Rydberg blockade on a 21-site patch of the square lattice, at detuning Δ = 4

21 atoms sit on a square grid of spacing 1 (dots are empty):
  1  2  .  3  4
  5  6  7  8  9
  . 10 11 12  .
 13 14 15 16 17
 18 19  . 20 21
A radius of 1.2 blockades 28 pairs. No such pair may be doubly excited. In units of half the Rabi frequency, H = −Σ σˣᵢ − Δk on the allowed configurations, where k counts excited atoms and Δ = 4. Bound the lowest energy E₀.

Bounds, including those on Hψ/ψ, ⟨k⟩ and the cliques' levels, are rounded outwards (lower ones down, upper ones up). Widths come from the printed bounds.

Keeping the blockade only inside the cliques {1,2}, {3,4}, {5}, {6,7}, {8,12}, {9}, {10,11}, {13,18}, {14,19}, {15,16}, {17}, {20,21} enlarges the space, which can only lower the energy. Each clique is then a superatom whose drive grows as √size, with lowest level −(4 + √(16 + 4×2))/2 > −4.45 and −(4 + √(16 + 4×1))/2 > −4.237, so E₀ ≥ −9×4.45 − 3×4.237 = −52.761.

Off-diagonal elements are ≤ 0, so E₀ ≥ min Hψ/ψ for any ψ > 0 (Barta). The N(k) configurations with k excitations leave at most F(k) atoms free to be excited. Take ψ = 2.5ᵏ. Then Hψ/ψ (last column) is lowest for an excited set that leaves the most free:
k | N | such a set | its free atoms | F | −k/2.5 − 4k − 2.5F ≥
0 | 1 | {} | {1…21} | 21 | −52.5
1 | 21 | {1} | {3,4,6…21} | 18 | −49.4
2 | 182 | {2,5} | {3,4,7…21} | 17 | −51.3
3 | 852 | {1,3,9} | {6,7,10…21} | 14 | −48.2
4 | 2373 | {2,3,5,9} | {7,10…21} | 13 | −50.1
5 | 4108 | {2,3,5,7,9} | {10,12…21} | 11 | −49.5
6 | 4536 | {2,3,5,7,9,10} | {12,13,15…21} | 9 | −48.9
7 | 3272 | {2,3,5,7,9,10,12} | {13,15,17…21} | 7 | −48.3
8 | 1579 | {2,3,5,7,9,10,12,15} | {13,17…21} | 6 | −50.2
9 | 520 | {2,3,5,7,9,10,12,13,15} | {17,19,20,21} | 4 | −49.6
10 | 116 | {2,3,5,7,9,10,12,13,15,19} | {17,20,21} | 3 | −51.5
11 | 16 | {2,3,5,7,9,10,12,13,15,17,19} | {20} | 1 | −50.9
12 | 1 | {2,3,5,7,9,10,12,13,15,17,19,20} | {} | 0 | −52.8
So this ψ gives E₀ ≥ −52.80. From above, ψ = 5.6ᵏ weights the rows by N×31.36ᵏ, mostly k = 9 (1.0%), k = 10 (7.2%), k = 11 (31.0%) and k = 12 (60.7%). The unrounded weights give ⟨k⟩ ≥ 11.511, so E₀ ≤ −(4 + 2/5.6)⟨k⟩ ≤ −50.15.

Now let ψ be any function of k. Barta gives E₀ ≥ −51.48 if every ratio r(k) = ψ(k+1)/ψ(k) has F(k)r(k) ≤ 51.48 − 4k − k/r(k−1). Rounding each down:
  r(0) = 51.48/21 → 2.451
  r(1) = (51.48 − 4 − 1/2.451)/18 → 2.615
  r(2) = (51.48 − 8 − 2/2.615)/17 → 2.512
  r(3) = (51.48 − 12 − 3/2.512)/14 → 2.734
  r(4) = (51.48 − 16 − 4/2.734)/13 → 2.616
  r(5) = (51.48 − 20 − 5/2.616)/11 → 2.688
  r(6) = (51.48 − 24 − 6/2.688)/9 → 2.805
  r(7) = (51.48 − 28 − 7/2.805)/7 → 2.997
  r(8) = (51.48 − 32 − 8/2.997)/6 → 2.801
  r(9) = (51.48 − 36 − 9/2.801)/4 → 3.066
  r(10) = (51.48 − 40 − 10/3.066)/3 → 2.739
  r(11) = (51.48 − 44 − 11/2.739)/1 → 3.463
and finally 51.48 − 48 − 12/3.463 ≈ 0.015 ≥ 0. This is a tridiagonal eigenproblem with squared off-diagonals (k+1)F(k) = 21, 36, 51, 56, 65, 66, 63, 56, 54, 40, 33, 12. Rayleigh's upper bound replaces F(k) by its mean (k+1)N(k+1)/N(k), giving 21, 2²×182/21 ≈ 34.7, 3²×852/182 ≈ 42.1, 4²×2373/852 ≈ 44.6, 5²×4108/2373 ≈ 43.3, 6²×4536/4108 ≈ 39.8, 7²×3272/4536 ≈ 35.3, 8²×1579/3272 ≈ 30.9, 9²×520/1579 ≈ 26.7, 10²×116/520 ≈ 22.3, 11²×16/116 ≈ 16.7, 12²×1/16 ≈ 9.00.

Or each excited atom brings its own factor:
atoms | neighbours | factor | true occupation ≈
1, 4, 18, 21 | 1: {2,5} | 0.59 | 0.0001
2, 3, 5, 9, 13, 17, 19, 20 | 2: {1,6} | 3.82 | 0.95
7, 10, 12, 15 | 7: {6,8,11} | 3.82 | 0.95
6, 8, 14, 16 | 6: {2,5,7,10} | 0.59 | <0.0001
11 | 11: {7,10,12,15} | 0.59 | <0.0001
Of the 17,577 configurations, none is worse than the first of these three:
  {1,4,6,8,11,14,16,18,21} excited, none free: −36 − 9/0.59 ≥ −51.255
  none excited, all free: −9×0.59 − 12×3.82 ≥ −51.150
  {2,3,5,7,9,10,12,13,15,17,19,20} excited, none free: −48 − 12/3.82 ≥ −51.142
So E₀ ≥ −51.255, against −52.80 with one factor.

Barta's and Rayleigh's bounds, each optimized separately, with parameters counted after symmetry and widths relative to the 2.83538 that driving provably gains below −48:
  ψ(k), from the two tridiagonal eigenvalues (12 parameters): [−51.4737, −50.1591], 46%
  a factor per excited atom (5 parameters, 0.1 s): [−51.1444, −50.8353], 11%
  × a function of k (16 parameters, 0.2 s): [−50.8894, −50.8353], 1.9%
  × a factor per free atom (21 parameters, 0.5 s): [−50.83551, −50.83538], 0.0046%
  × pair factors at distance 2 in the blockade graph (26 parameters, 0.6 s): [−50.83550, −50.83538], 0.0042%
  eigenvector (all 17,577 configurations): [−50.83539, −50.83538]

Eigenvectors also give E₀ ≥ −48.0034 at Δ = 3.75 and −53.6845 at 4.25. By concavity in Δ, the ground state's ⟨k⟩ lies between 4(50.83538 − 48.0034) = 11.32792 and 4(53.6845 − 50.83538) = 11.39648. So a measurement finds the one maximum independent set with probability ≥ ⟨k⟩ − 11 ≥ 0.32792 (numerically 0.52).